LiHe₃⁸⁺ as a rhombus: a lower bound from the local energy, built term by term

An electron moves around these fixed nuclei, with positions (x, y, z) in bohr:
  1: charge 3 at (0.218, 0, 0)
  2: charge 2 at (−0.478, 0, 0)
  3: charge 2 at (−0.13, 0.2, 0)
  4: charge 2 at (−0.13, −0.2, 0)
E is the ground-state energy. In atomic units, without the constant repulsion between the nuclei, H = −∇²/2 + V, where V is the sum over the nuclei of −(charge)/(distance from the nucleus). Write Δ for ∇².
A variational calculation with many Gaussians gives E ≈ −18.57 (computed). The task is to prove a lower bound without a basis set.

Terms that are alike share a coefficient, and are written as sums:
  Σ is over all the nuclei
  Σ_A is over nucleus 1
  Σ_B is over nucleus 2
  Σ_C is over nuclei 3 and 4
  Σ_K is over the pairs (1, 3) and (1, 4), 0.40 apart
  Σ_L is over the pairs (2, 3) and (2, 4), 0.40 apart
  Σ_M is over the pair (3, 4), 0.40 apart
  Σ_U is over the triple (2, 3, 4)
Inside a sum, a, b and d are the electron's distances from the first, second and third nucleus. So |∇a| = 1 and Δa = 2/a, and c = ∇a·∇b is the cosine of the angle between the directions to the two nuclei. Also r² = x² + y² + z².

The local energy of φ = exp(−S) is
  W = Hφ/φ = V + ΔS/2 − |∇S|²/2.
For any state ψ, integration by parts gives ⟨ψ|H − W|ψ⟩ = ∫|∇ψ − ψ∇φ/φ|²/2 ≥ 0, so E ≥ inf W (Barta's inequality). Here S must be finite inside the region. It may have cusps, but no kink across a surface, which would add a delta function to W. W is concave in the coefficients of S, so optimizing them is a convex problem with one constraint for each configuration, and only a few constraints are active. Adding a multiple of f to S changes W at the rate Δf/2 − ∇S·∇f. It can raise the best bound by at most its coefficient times the sum of these rates, weighted by the active constraints' Lagrange multipliers. Limits are for ε → 0⁺. Where W diverges, the constraint is that its leading coefficient is not negative, and the rates are those of that coefficient. The rates use the printed coefficients. Multipliers and optimized values are only computed. The multipliers add up to 1, apart from those where W diverges, and negligible ones are left out. “Proved” means that W ≥ the bound was verified for all configurations by interval arithmetic on boxes, with 1/r as a coordinate far away, and with each pole bounded through its coefficient. Proved bounds are rounded down, and the gaps and their percentages come from the bounds and E as printed.

Start with S = α Σ_A(a) + β Σ_B(a) + γ Σ_C(a), a product of orbitals on all the nuclei. W's poles at the nuclei must not be negative, so α ≥ 3, β ≥ 2 and γ ≥ 2. But far away all the ∇a are parallel, so |∇S|² tends to at least 81, and the best bound is only −81/2. S needs each cusp only near its own nucleus.

Each new term comes from a scan of simple ones, with additive constants sized from the variational calculation. Every candidate in turn is added, with all the coefficients roughly optimized, and one is picked by how close its bound comes to the computed E, with a penalty for a long formula. The other candidates shown are sampled afterwards, favouring those that gain, but leaving out any that beat it or nearly tie. Pairs of the candidates shown are tried too, though some may be skipped. A pair is kept only if it looks clearly better than those tried that include the term picked and have no tiny coefficient. The search also tries dropping a term that it added earlier, or changing any additive constant in it. These tries are reported only when they are adopted.

Round 1. About 320 candidates are tried for a term δf, including these:
  f = Σ_M((a − b)²/(a + b)²), Δf = Σ_M(4(a − b)/(a(a + b)²) − 4(a − b)/(b(a + b)²) + 4(1 − c)/(a + b)² − 4(a − b)²/(a(a + b)³) − 4(a − b)²/(b(a + b)³) + 12(1 + c)(a − b)²/(a + b)⁴).
  f = Σ_L(1/(0.1 + ab)), Δf = Σ_L(−2a/(b(0.1 + ab)²) − 2b/(a(0.1 + ab)²) − 2c/(0.1 + ab)² + 2a²/(0.1 + ab)³ + 2b²/(0.1 + ab)³ + 4abc/(0.1 + ab)³).
  f = y²/√(0.03 + r²), Δf = −7y²/((0.03 + r²)√(0.03 + r²)) + 3r²y²/((0.03 + r²)²√(0.03 + r²)) + 2/√(0.03 + r²).
  f = y²/√(0.1 + r²), Δf = −7y²/((0.1 + r²)√(0.1 + r²)) + 3r²y²/((0.1 + r²)²√(0.1 + r²)) + 2/√(0.1 + r²).
  f = ln(Σ(exp(−3a))), for which, with m for the sum, ∇m = Σ((−3 exp(−3a))∇a), Δm = Σ((9 − 6/a) exp(−3a)) and Δf = Δm/m − |∇m|²/m².
  f = (x³ − 3xy²)/(0.1 + r²)³, Δf = −54x³/(0.1 + r²)⁴ + 162xy²/(0.1 + r²)⁴ + 48r²x³/(0.1 + r²)⁵ − 144r²xy²/(0.1 + r²)⁵.
  f = Σ_L(1/(a + b)), Δf = Σ_L(−2/(a(a + b)²) − 2/(b(a + b)²) + 4(1 + c)/(a + b)³).
With all the coefficients optimized again:
  f | best δ | bound
  Σ_M((a − b)²/(a + b)²) | −0.43 | −24.9
  Σ_L(1/(0.1 + ab)) | −0.080 | −27.7
  y²/√(0.03 + r²) | no gain (meaning under about 1% of what is left to gain)
  y²/√(0.1 + r²) | no gain
  ln(Σ(exp(−3a))) | −1.2 | −19.3
  (x³ − 3xy²)/(0.1 + r²)³ | no gain
  Σ_L(1/(a + b)) | −0.17 | −35.9
Keep ln(Σ(exp(−3a))), so that S = α Σ_A(a) + β Σ_B(a) + γ Σ_C(a) + δ ln(Σ(exp(−3a))).
With δ = −1.25, γ = 0.2, β = 0.28 and α = 1.03, E ≥ −19.3 is proved, which leaves a gap of 0.73 to the computed E.
At the optimum, the active constraints are:
  (1) (−0.14, 0, 0.2), 0.28 from nuclei 3 and 4: multiplier 0.54
  (2) (0.38, 0, 0), 0.16 from nucleus 1: multiplier 0.27
  (3) (−0.24, 0.27, 0), 0.13 from nucleus 3: multiplier 0.19

Round 2. About 230 candidates are tried for a term ηf, including these:
  f = Σ_M(1/(0.1 + ab)), Δf = Σ_M(−2a/(b(0.1 + ab)²) − 2b/(a(0.1 + ab)²) − 2c/(0.1 + ab)² + 2a²/(0.1 + ab)³ + 2b²/(0.1 + ab)³ + 4abc/(0.1 + ab)³).
  f = Σ_K(ab/(1 + a + b)), Δf = Σ_K(2a/(b(1 + a + b)) + 2b/(a(1 + a + b)) + 2c/(1 + a + b) − 2a(2 + c)/(1 + a + b)² − 2b(2 + c)/(1 + a + b)² + 4ab(1 + c)/(1 + a + b)³).
  f = Σ_K(b/(1 + a)), Δf = Σ_K(2/(b(1 + a)) − 2b/(a(1 + a)²) − 2c/(1 + a)² + 2b/(1 + a)³).
  f = Σ_K(a/(a + b)), Δf = Σ_K(2/(a(a + b)) − 2(2 + c)/(a + b)² − 2a/(b(a + b)²) + 4a(1 + c)/(a + b)³).
  f = ln(Σ_A(exp(−3a)) + Σ_B(exp(−3a)) + 30 Σ_C(exp(−3a))).
With all the coefficients optimized again:
  f | rates at (1), (2), (3) | weighted sum | best η | bound
  Σ_M(1/(0.1 + ab)) | 6.4, 33, −7.8 | 11 | 0.0073 | −19.23
  Σ_K(ab/(1 + a + b)) | 0.45, 0.37, 0.50 | 0.44 | 0.75 | −19.00
  Σ_K(b/(1 + a)) | 1.5, −6.8, 1.2 | −0.80 | −0.51 | −18.96
  Σ_K(a/(a + b)) | −0.75, −0.33, −2.3 | −0.93 | −0.050 | −19.25
  ln(Σ_A(exp(−3a)) + Σ_B(exp(−3a)) + 30 Σ_C(exp(−3a))) | −1.3, 9.4, −6.3 | 0.64 | 0.082 | −19.25
Keep Σ_K(b/(1 + a)), so that S = α Σ_A(a) + β Σ_B(a) + γ Σ_C(a) + δ ln(Σ(exp(−3a))) + η Σ_K(b/(1 + a)).
With η = −0.5, δ = −1.1, γ = 0.7, β = 0.327 and α = 0.87, E ≥ −18.98 is proved, which leaves a gap of 0.41.
At the optimum, the active constraints are:
  (1) (0.05, 0, 0.14), 0.22 from nucleus 1: multiplier 0.4
  (2) (−0.246, 0.305, 0), 0.16 from nucleus 3: multiplier 0.39
  (3) (0.4424, 0, 0), 0.22 from nucleus 1: multiplier 0.21

Round 3. About 210 candidates are tried for a term ζf, including these:
  f = Σ_K(ab/(a + b)), Δf = Σ_K(2a/(b(a + b)) + 2b/(a(a + b)) + 2c/(a + b) − 2a(2 + c)/(a + b)² − 2b(2 + c)/(a + b)² + 4ab(1 + c)/(a + b)³).
  f = ln(Σ(1/(0.5 + a²))), for which, with m for the sum, ∇m = Σ((−2a/(0.5 + a²)²)∇a), Δm = Σ(8a²/(0.5 + a²)³ − 6/(0.5 + a²)²) and Δf = Δm/m − |∇m|²/m².
  f = Σ_U(1/(a + b + d)).
  f = z²/√(0.3 + r²), Δf = −7z²/((0.3 + r²)√(0.3 + r²)) + 3r²z²/((0.3 + r²)²√(0.3 + r²)) + 2/√(0.3 + r²).
  f = Σ_L(ln(a + b)), Δf = Σ_L(2/(a(a + b)) + 2/(b(a + b)) − 2(1 + c)/(a + b)²).
  f = z²/√(0.1 + r²), Δf = −7z²/((0.1 + r²)√(0.1 + r²)) + 3r²z²/((0.1 + r²)²√(0.1 + r²)) + 2/√(0.1 + r²).
With all the coefficients optimized again:
  f | rates at (1), (2), (3) | weighted sum | best ζ | bound
  Σ_K(ab/(a + b)) | 0.52, −0.47, −2.1 | −0.42 | −0.19 | −18.89
  ln(Σ(1/(0.5 + a²))) | −2.6, −0.043, 2.9 | −0.45 | −0.33 | −18.84
  Σ_U(1/(a + b + d)) | 0.64, 4.5, 3.3 | 2.7 | 0.011 | −18.93
  z²/√(0.3 + r²) | 0.12, 1.5, 1.4 | 0.93 | 0.039 | −18.94
  Σ_L(ln(a + b)) | 1.3, −1.7, −12 | −2.7 | −0.015 | −18.93
  z²/√(0.1 + r²) | −0.58, 2.0, 1.8 | 0.93 | 0.013 | −18.95
Keep ln(Σ(1/(0.5 + a²))), so that S = α Σ_A(a) + β Σ_B(a) + γ Σ_C(a) + δ ln(Σ(exp(−3a))) + η Σ_K(b/(1 + a)) + ζ ln(Σ(1/(0.5 + a²))).
With ζ = −0.34, η = −0.4, δ = −1.16, γ = 0.53, β = 0.126 and α = 0.743, E ≥ −18.85 is proved, which leaves a gap of 0.28.
At the optimum, the active constraints are:
  (1) (−0.25, 0.26, 0), 0.13 from nucleus 3: multiplier 0.38
  (2) (0.11, 0, 0.12), 0.16 from nucleus 1: multiplier 0.33
  (3) (0.28, 0, 0.46), 0.46 from nucleus 1: multiplier 0.29

Round 4. About 210 candidates are tried for a term κf, including these:
  f = Σ_L(ln(0.1 + ab)), Δf = Σ_L(2a/(b(0.1 + ab)) + 2b/(a(0.1 + ab)) + 2c/(0.1 + ab) − a²/(0.1 + ab)² − b²/(0.1 + ab)² − 2abc/(0.1 + ab)²).
  f = Σ_M(ab/(1 + a + b)), Δf = Σ_M(2a/(b(1 + a + b)) + 2b/(a(1 + a + b)) + 2c/(1 + a + b) − 2a(2 + c)/(1 + a + b)² − 2b(2 + c)/(1 + a + b)² + 4ab(1 + c)/(1 + a + b)³).
  f = Σ_K(ab/(a + b)).
  f = x²y²/(0.1 + r²)², Δf = 2x²/(0.1 + r²)² + 2y²/(0.1 + r²)² − 44x²y²/(0.1 + r²)³ + 24r²x²y²/(0.1 + r²)⁴.
  f = (x³ − 3xy²)/(0.3 + r²)³, Δf = −54x³/(0.3 + r²)⁴ + 162xy²/(0.3 + r²)⁴ + 48r²x³/(0.3 + r²)⁵ − 144r²xy²/(0.3 + r²)⁵.
  f = Σ_L(ln(0.03 + (a − b)²)), Δf = Σ_L(4(a − b)/(a(0.03 + (a − b)²)) − 4(a − b)/(b(0.03 + (a − b)²)) + 4(1 − c)/(0.03 + (a − b)²) + 8(a − b)²(c − 1)/(0.03 + (a − b)²)²).
  f = Σ_K((a − b)²/(a + b)²), Δf = Σ_K(4(a − b)/(a(a + b)²) − 4(a − b)/(b(a + b)²) + 4(1 − c)/(a + b)² − 4(a − b)²/(a(a + b)³) − 4(a − b)²/(b(a + b)³) + 12(1 + c)(a − b)²/(a + b)⁴).
With all the coefficients optimized again:
  f | rates at (1), (2), (3) | weighted sum | best κ | bound
  Σ_L(ln(0.1 + ab)) | 6.3, 4.1, −17 | −1.2 | −0.021 | −18.819
  Σ_M(ab/(1 + a + b)) | 0.99, 0.44, −1.3 | 0.14 | 0.090 | −18.830
  Σ_K(ab/(a + b)) | 0.758, 1.84, −3.17 | −0.024 | no gain
  x²y²/(0.1 + r²)² | −4.4, 0.76, 0.52 | −1.3 | −0.021 | −18.819
  (x³ − 3xy²)/(0.3 + r²)³ | −28, −3.3, −2.5 | −12 | −0.0055 | −18.786
  Σ_L(ln(0.03 + (a − b)²)) | −32, −15, −2.1 | −18 | −0.0011 | −18.824
  Σ_K((a − b)²/(a + b)²) | −1.9, 10, 1.4 | 3.0 | 0.0053 | −18.827
Keep (x³ − 3xy²)/(0.3 + r²)³, so that S = α Σ_A(a) + β Σ_B(a) + γ Σ_C(a) + δ ln(Σ(exp(−3a))) + η Σ_K(b/(1 + a)) + ζ ln(Σ(1/(0.5 + a²))) + κ(x³ − 3xy²)/(0.3 + r²)³.
With κ = −0.0055, ζ = −0.33, η = −0.42, δ = −1.12, γ = 0.576, β = 0.152 and α = 0.77, E ≥ −18.8 is proved, which leaves a gap of 0.23.
At the optimum, the active constraints are:
  (1) (0.146, 0, 0.129), 0.15 from nucleus 1: multiplier 0.26
  (2) (0.21, 0, 0.48), 0.48 from nucleus 1: multiplier 0.18
  (3) (−0.23, 0.22, 0), 0.10 from nucleus 3: multiplier 0.16
  (4) (0.33, 0.3, 0), 0.32 from nucleus 1: multiplier 0.16
  (5) (−0.17, 0, 0.03), 0.21 from nuclei 3 and 4: multiplier 0.14
  (6) (−0.68, 0, 0), 0.20 from nucleus 2: multiplier 0.1

Round 5. About 200 candidates are tried for a term νf, including these:
  f = 1/Σ(a), for which, with m for the sum, ∇m = Σ((1)∇a), Δm = Σ(2/a) and Δf = 2|∇m|²/m³ − Δm/m².
  f = ln(Σ_A(exp(−6a)) + Σ_B(exp(−6a)) + 2 Σ_C(exp(−6a))).
  f = z²/√(0.3 + r²).
  f = Σ_M(1/(0.1 + ab)).
  f = Σ_C(√(0.1 + a²)), Δf = Σ_C(3/√(0.1 + a²) − a²/((0.1 + a²)√(0.1 + a²))).
  f = ln(0.2 Σ_A(exp(−4a)) + Σ_B(exp(−4a)) + Σ_C(exp(−4a))).
With all the coefficients optimized again:
  f | rates at (1), (2), (3), (4), (5), (6) | weighted sum | best ν | bound
  1/Σ(a) | −0.71, 2.6, −1.4, 3.0, −12, 3.5 | −0.79 | −0.0072 | −18.783
  ln(Σ_A(exp(−6a)) + Σ_B(exp(−6a)) + 2 Σ_C(exp(−6a))) | −4.43, 20.2, −25.6, 15.2, −8.41, 8.36 | 0.48 | 0.066 | −18.770
  z²/√(0.3 + r²) | 0.109, −4.71, 1.58, 1.42, 1.66, 1.15 | 0.0079 | no gain
  Σ_M(1/(0.1 + ab)) | 9.6, 25, −79, 29, −45, 30 | −4.3 | −0.0018 | −18.783
  Σ_C(√(0.1 + a²)) | 2.3, −5.1, 3.1, −4.4, 6.8, −5.5 | −0.13 | −0.12 | −18.776
  ln(0.2 Σ_A(exp(−4a)) + Σ_B(exp(−4a)) + Σ_C(exp(−4a))) | −1.77, 13.1, −13.4, 10.6, −9.66, 5.60 | 0.66 | 0.075 | −18.762
Keep ln(0.2 Σ_A(exp(−4a)) + Σ_B(exp(−4a)) + Σ_C(exp(−4a))), so that S = α Σ_A(a) + β Σ_B(a) + γ Σ_C(a) + δ ln(Σ(exp(−3a))) + η Σ_K(b/(1 + a)) + ζ ln(Σ(1/(0.5 + a²))) + κ(x³ − 3xy²)/(0.3 + r²)³ + ν ln(0.2 Σ_A(exp(−4a)) + Σ_B(exp(−4a)) + Σ_C(exp(−4a))).
With ν = 0.08, κ = −0.006, ζ = −0.4, η = −0.33, δ = −1.253, γ = 0.515, β = 0.085 and α = 0.676, E ≥ −18.766 is proved, which leaves a gap of 0.20.
At the optimum, the active constraints are:
  (1) (0.01, 0, 0.44), 0.49 from nucleus 1: multiplier 0.34
  (2) (0.08, 0, 0.13), 0.19 from nucleus 1: multiplier 0.29
  (3) (−0.217, 0.228, 0), 0.091 from nucleus 3: multiplier 0.18
  (4) (0.23, 0.26, 0), 0.26 from nucleus 1: multiplier 0.14
  (5) (−0.58, 0, 0), 0.10 from nucleus 2: multiplier 0.05

Round 6. About 170 candidates are tried for a term τf, including these:
  f = ln(Σ_A(exp(−6a)) + 5 Σ_B(exp(−6a)) + Σ_C(exp(−6a))).
  f = Σ_K((a − b)²/(a + b)²).
  f = Σ_B(ln(0.1 + a²)), Δf = Σ_B(6/(0.1 + a²) − 4a²/(0.1 + a²)²).
  f = x²y²/(0.1 + r²)².
  f = Σ_M(1/(a + b)), Δf = Σ_M(−2/(a(a + b)²) − 2/(b(a + b)²) + 4(1 + c)/(a + b)³).
  f = Σ_M(ln(0.3 + ab)), Δf = Σ_M(2a/(b(0.3 + ab)) + 2b/(a(0.3 + ab)) + 2c/(0.3 + ab) − a²/(0.3 + ab)² − b²/(0.3 + ab)² − 2abc/(0.3 + ab)²).
  f = ln(Σ(a)), for which, with m for the sum, ∇m = Σ((1)∇a), Δm = Σ(2/a) and Δf = Δm/m − |∇m|²/m².
With all the coefficients optimized again:
  f | rates at (1), (2), (3), (4), (5) | weighted sum | best τ | bound
  ln(Σ_A(exp(−6a)) + 5 Σ_B(exp(−6a)) + Σ_C(exp(−6a))) | 17, −0.87, −15, 9.7, −26 | 2.9 | 0.037 | −18.707
  Σ_K((a − b)²/(a + b)²) | 1.3, 14, −14, 5.6, 1.2 | 2.8 | 0.0035 | −18.754
  Σ_B(ln(0.1 + a²)) | −6.0, 0.55, 8.9, −6.3, 16 | −0.36 | −0.056 | −18.753
  x²y²/(0.1 + r²)² | 0.0012, 0.42, −4.0, −4.3, 1.8 | −1.1 | −0.016 | −18.753
  Σ_M(1/(a + b)) | 7.7, 0.80, −3.8, 7.5, 9.1 | 3.7 | 0.0043 | −18.751
  Σ_M(ln(0.3 + ab)) | −4.2, 2.5, 10, −2.4, −5.0 | 0.51 | 0.038 | −18.749
  ln(Σ(a)) | −5.2, 4.3, 4.0, −4.3, −4.6 | −0.63 | −0.080 | −18.729
Keep ln(Σ_A(exp(−6a)) + 5 Σ_B(exp(−6a)) + Σ_C(exp(−6a))), so that S = α Σ_A(a) + β Σ_B(a) + γ Σ_C(a) + δ ln(Σ(exp(−3a))) + η Σ_K(b/(1 + a)) + ζ ln(Σ(1/(0.5 + a²))) + κ(x³ − 3xy²)/(0.3 + r²)³ + ν ln(0.2 Σ_A(exp(−4a)) + Σ_B(exp(−4a)) + Σ_C(exp(−4a))) + τ ln(Σ_A(exp(−6a)) + 5 Σ_B(exp(−6a)) + Σ_C(exp(−6a))).
With τ = 0.04, ν = 0.1, κ = −0.004, ζ = −0.33, η = −0.39, δ = −1.394, γ = 0.517, β = 0.16 and α = 0.636, E ≥ −18.712 is proved, which leaves a gap of 0.14.

In all, S = 0.636 Σ_A(a) + 0.16 Σ_B(a) + 0.517 Σ_C(a) − 1.394 ln(Σ(exp(−3a))) − 0.39 Σ_K(b/(1 + a)) − 0.33 ln(Σ(1/(0.5 + a²))) − 0.004(x³ − 3xy²)/(0.3 + r²)³ + 0.1 ln(0.2 Σ_A(exp(−4a)) + Σ_B(exp(−4a)) + Σ_C(exp(−4a))) + 0.04 ln(Σ_A(exp(−6a)) + 5 Σ_B(exp(−6a)) + Σ_C(exp(−6a)))
gives E ≥ −18.712. The gap is 0.76% of the binding energy, −E.